Cutting a C₁₂H₁₂ cation with one square into fragments: lower bounds in the Hubbard model

The neutral parent is C₁₂H₁₂, with the SMILES C=CC=C1C(=C)C=C1C(=C)C=C. Its 12 carbons, numbered in that order, have one π orbital each, and the 12 bonds are 1–2–3–4–5–6, 7–8–9–10, 11–12, 4–8, 5–7 and 9–11. The Hamiltonian is H = −t Σ hᵢⱼ + U Σ nᵢ↑nᵢ↓, where hᵢⱼ = Σσ (c†ᵢσ cⱼσ + h.c.) hops along a bond. Here t = 1 and U = 12, so energies are in units of t.

We bound E₀, the lowest energy of this finite lattice model with 11 π electrons, using interacting pieces of at most six atoms.

Bounds are rounded outwards (lower ones down, upper ones up, after a tiny safety margin that can shift even round values). Gaps and percentages come from the printed numbers.

From above, the best determinant found gives −3.308 and a Lanczos vector of spin 1/2 over 731,808 determinants gives E₀ ≤ −4.465, with a hopping energy of −6.52. For a lower bound, put xᵢ = nᵢ − 1 and qᵢ = xᵢ²/2. Since Σxᵢ = −1, the on-site terms equal 12Σqᵢ − 6, and any multiple μ(Σxᵢ + 1) can be subtracted. If H is cut into pieces, E₀ is at least the sum of their lowest eigenvalues, each taken over all electron numbers N and spins S (Anderson's bound).

Start with the bonds. Each term is shared equally among those of the 12 pieces that contain it. Here μ = −5.4, which leaves a constant of −0.6. Like pieces share a row.

piece | how many | N, S | energy ≥
−h₁₂ + 12q₁ + 6q₂ + 5.4x₁ + 2.7x₂ | 2 | 1, 1/2 | −0.562
−h₂₃ + 6(q₂ + q₃) + 2.7(x₂ + x₃) | 1 | 1, 1/2 | −0.701
−h₃₄ + 6q₃ + 4q₄ + 2.7x₃ + 1.8x₄ | 4 | 1, 1/2 | −0.752
−h₄₅ + 4(q₄ + q₅) + 1.8(x₄ + x₅) | 3 | 2, 0 | −0.829
−h₅₆ + 4q₅ + 12q₆ + 1.8x₅ + 5.4x₆ | 2 | 1, 1/2 | −0.620

So E₀ ≥ −0.6 − 2×0.562 − 0.701 − 4×0.752 − 3×0.829 − 2×0.620 = −9.160. The pieces' ground states disagree: ⟨q₅⟩ is 0.073 in {4, 5} but 0.299 in {5, 6} (the trial state has 0.069). Moving a little of a term to the piece where it contributes the higher energy raises the sum.

The next table tunes the shares, then adds a free-electron piece that spans the whole graph (its minimum is −Σ|one-electron levels|), and then lets overlapping pieces trade terms Sᵢ·Sⱼ, xᵢxⱼ and longer hops that cancel in the sum. Each entry has its own tuned μ. A piece that lies inside a larger one is dropped. A linking piece is a bond that those rings miss, with its neighbours if that makes at most six.

pieces | how many | atoms in each | equal | tuned | free piece | trades | gap/hopping energy | seconds
bonds | 12 | 2 | −8.764 | −8.712 | −8.336 | −8.336 | 59% | 3.6
stars (an atom and its neighbours) | 8 | 3–4 | −6.108 | −5.395 | −5.395 | −5.367 | 14% | 6.0
connected triples | 16 | 3 | −6.711 | −6.111 | −6.111 | −6.084 | 25% | 8.9
squares with linking pieces | 6 | 4–6 | −5.639 | −5.016 | −5.016 | −4.931 | 7.1% | 19
connected sets of four | 22 | 4 | −6.453 | −5.158 | −5.158 | −5.058 | 9.1% | 40
bonds with all their neighbours | 6 | 4–6 | −5.555 | −4.744 | −4.744 | −4.708 | 3.7% | 39

For the bonds with all their neighbours, the three steps remove 74%, 0% and 3% of the equal shares' gap.

Here is a whole certificate on the bonds with all their neighbours, with the shares from the column “tuned” rounded. Here μ = −4.37, which leaves a constant of −1.63. A piece's slack is its mean in the trial state less its bound.

piece | copies | N, S | energy ≥ | slack
−(h₁₂ + h₂₃) − 0.47h₃₄ + 12(q₁ + q₂) + 8.6q₃ + 2.71q₄ + 4.37(x₁ + x₂) + 3.25x₃ + 1.16x₄ | 1 | 4, 0 | −0.670 | 0.056
0.01(q₃ + q₄) | 1 | 2, 0 or 2, 1 | −0.001 | 0.002
−0.43h₃₄ − 0.9h₄₅ − 0.71(h₄₈ + h₇₈) − h₅₆ − 0.91h₅₇ + 2.79q₃ + 7.43q₄ + 11.42q₅ + 12q₆ + 9.6q₇ + 5.05q₈ + 0.91x₃ + 2.57x₄ + 4.19x₅ + 4.37x₆ + 3.51x₇ + 1.88x₈ | 1 | 5, 1/2 | −1.170 | 0.104
−0.1(h₃₄ + h₄₅) − 0.22h₄₈ − 0.09h₅₇ − 0.2h₇₈ − 0.14h₈₉ + 0.6q₃ + 1.59q₄ + 0.58q₅ + 1.8q₇ + 2.11q₈ + 0.66q₉ + 0.21x₃ + 0.56x₄ + 0.18x₅ + 0.65x₇ + 0.76x₈ + 0.22x₉ | 1 | 5, 1/2 | −0.238 | 0.044
−0.07h₄₈ − 0.09h₇₈ − 0.2h₈₉ − 0.16h₉,₁₀ − 0.05h₉,₁₁ + 0.26q₄ + 0.6q₇ + 1.55q₈ + 1.8q₉ + 1.9q₁₀ + 0.2q₁₁ + 0.08x₄ + 0.21x₇ + 0.55x₈ + 0.67x₉ + 0.7x₁₀ + 0.06x₁₁ | 1 | 5, 1/2 | −0.157 | 0.028
−0.66h₈₉ − 0.84h₉,₁₀ − 0.95h₉,₁₁ − h₁₁,₁₂ + 3.29q₈ + 9.54q₉ + 10.1q₁₀ + 11.8q₁₁ + 12q₁₂ + 1.18x₈ + 3.48x₉ + 3.67x₁₀ + 4.31x₁₁ + 4.37x₁₂ | 1 | 5, 1/2 | −0.887 | 0.053

So E₀ ≥ −1.63 − 0.670 − 0.001 − 1.170 − 0.238 − 0.157 − 0.887 = −4.753. The slacks add up to 0.287, which is this certificate's gap up to rounding, and 36% of that lies in the piece on {3, 4, 5, 6, 7, 8}. The best entry in the table of all the cuts gives −4.708 ≤ E₀ ≤ −4.465.